Is there a gap in a qubit chain with the moves 0011 ↔ 1010, 0100 ↔ 1101 and 1011 ↔ 1110?

Each site of an infinite chain has the states |0⟩, |1⟩, and H = Σhᵢ, where hᵢ acts on 4 consecutive sites as P₁ + P₂ + P₃ + P₄, with orthogonal projectors on
P₁: 2|0011⟩ − 3|1010⟩
P₂: 3|0100⟩ + |1101⟩
P₃: 3|1011⟩ − |1110⟩
P₄: the span of |0101⟩, |0110⟩, |1100⟩
Bound Δ, the infimum of the positive spectrum over all finite defects and domain walls between zero-energy states.

All bounds are rounded outwards (lower ones down, upper ones up). The percentage width comes from the printed bounds, as does the percentage after “at least”, which is rounded down.

Up to period 3, the repeating patterns on which no term acts are 0 and 1.

Upper bounds. H maps a finite defect in such patterns only to other shapes and positions of it, and any positive level among these is at least Δ (z is the Bloch phase per step, tried at ±1). A search of hundreds of defects for low levels gave this example:
- …000 111… reaches more than 1000 shapes. Keeping 3, 10, 40, 200, 1000 of them, always adding the narrowest neighbour (widths up to 6, 7, 7, 9, 11), and minimizing ⟨H²⟩/⟨H⟩, which ignores zero modes, gives Δ ≤ 0.24370, 0.24354, 0.24354, 0.24344, 0.24344, the last at z = −1.

On 5 sites, h₁+h₂ splits the strings on which it acts into connected classes. Those with the lowest nonzero levels are:
00011 01010 (and 1 more with this spectrum): [[4,−6], [−6,22]]/13, characteristic polynomial 13x² − 26x + 4, eigenvalues (13 − 3√13)/13, (13 + 3√13)/13
00100 01101: [[9,3], [3,11]]/10, characteristic polynomial 10x² − 20x + 9, eigenvalues (10 − √10)/10, (10 + √10)/10
00110 10100 10111 11101: [[170,−60,0,0], [−60,207,0,39], [0,0,117,−39], [0,39,−39,26]]/130, characteristic polynomial 1300x⁴ − 5200x³ + 6577x² − 2754x + 81, eigenvalues 0.0318, 0.943, 1.06, 1.97
01001 11011 11110: [[9,3,0], [3,10,−3], [0,−3,1]]/10, eigenvalues 0, 7/10, 13/10
01011 01110: [[19,−3], [−3,1]]/10, characteristic polynomial 10x² − 20x + 1, eigenvalues (10 − 3√10)/10, (10 + 3√10)/10

On 7 sites, h₁+h₂+h₃+h₄ has these lowest classes:
0000011 0001010 (and 1 more with this spectrum): [[4,−6], [−6,22]]/13, characteristic polynomial 13x² − 26x + 4, eigenvalues (13 − 3√13)/13, (13 + 3√13)/13
0000100 0001101 0101001 0101111 0111011 0111110: [[117,39,0,0,0,0], [39,183,−60,0,0,0], [0,−60,337,0,39,0], [0,0,0,247,−39,0], [0,0,39,−39,143,−39], [0,0,0,0,−39,13]]/130, eigenvalues 0.0104, 0.735, 1.03, 1.42, …
0000110 0010100 0010111 0011101 1000111 1010101: [[170,−60,0,0,0,0], [−60,337,0,39,0,0], [0,0,247,−39,0,0], [0,39,−39,66,0,−60], [0,0,0,0,40,−60], [0,0,0,−60,−60,440]]/130, eigenvalues 0.208, 0.370, 1.17, 1.95, …
0000111 0010101: [[4,−6], [−6,35]]/13, characteristic polynomial 13x² − 39x + 8, eigenvalues (39 − √1105)/26, (39 + √1105)/26
the 26 strings connected to 0001000: eigenvalues 0.112, 0.212, 0.278, 0.423, …
the 16 strings connected to 0001001: eigenvalues 0.0417, 0.290, 0.698, 0.827, …
the 10 strings connected to 0010001: eigenvalues 0.00373, 0.604, 0.690, 0.820, …
the 11 strings connected to 0010110: eigenvalues 0.214, 0.821, 1.08, 1.19, …

Lower bounds. Let εₘ be the least nonzero level of m consecutive terms with open ends. Terms more than 3 apart commute, so their products are ≥ 0, and ‖h‖ ≤ 1. Squaring the block and adding its translates, as Knabe did, then gives Δ ≥ (mεₘ − 3²)/(m − 3), which no length below makes positive. More flexibly, a semidefinite program makes Σᵢⱼhᵢhⱼ/(m − |i − j|) − γΣhᵢ/m + Y⊗1 − 1⊗Y ≥ 0 on the block, where Y acts on the excited states of m − 1 terms, within each class of strings that they connect. Over all translates Y cancels and only distant products are missing, so H² ≥ γH and Δ ≥ γ.
m | largest matrix | εₘ ≥ | in the class of | unknowns in Y | γ | seconds
4 | 26 | 0.00373 | 0010001 | 148 | 0.200 | 0.2
5 | 89 | 0.00459 | 00001000 | 751 | 0.2408 | 0.7
6 | 235 | 0.00463 | 000000110 | 7645 | 0.24273 | 90

What mattered at m = 5. Each version of that inequality is limited by a worst block state (uncertified), whose products at distance 0, 1, … add up to about the best γ, in units of its energy. With Y = 0 it has 33, <1, 28, 33, 6% of its energy on successive terms, whereas Y forces equal shares.
version | % of its energy in the leading parts of h | products by distance | γ
Y = 0 | P₄: 33, P₂: 32, P₃: 28, P₁: 7 | 1.000, −0.328, −0.590, −0.915, 0.001 | none
no products beyond distance 3 | P₁: 77, P₄: 16, P₃: 7, the rest: <1 | 1.000, −0.685, −0.203, 0.126 | 0.2376
full | P₁: 77, P₄: 16, P₃: 7, the rest: <1 | 1.000, −0.684, −0.205, 0.128, 0.002 | 0.2408

So 0.24273 ≤ Δ ≤ 0.24344, a width of 0.29% of the upper bound. The level ε₆ ≤ 0.00464, with <1, 9, 7, 37, 43, 4% of its energy on successive terms, lies at least 98% below Δ: the ends put it inside the bulk gap.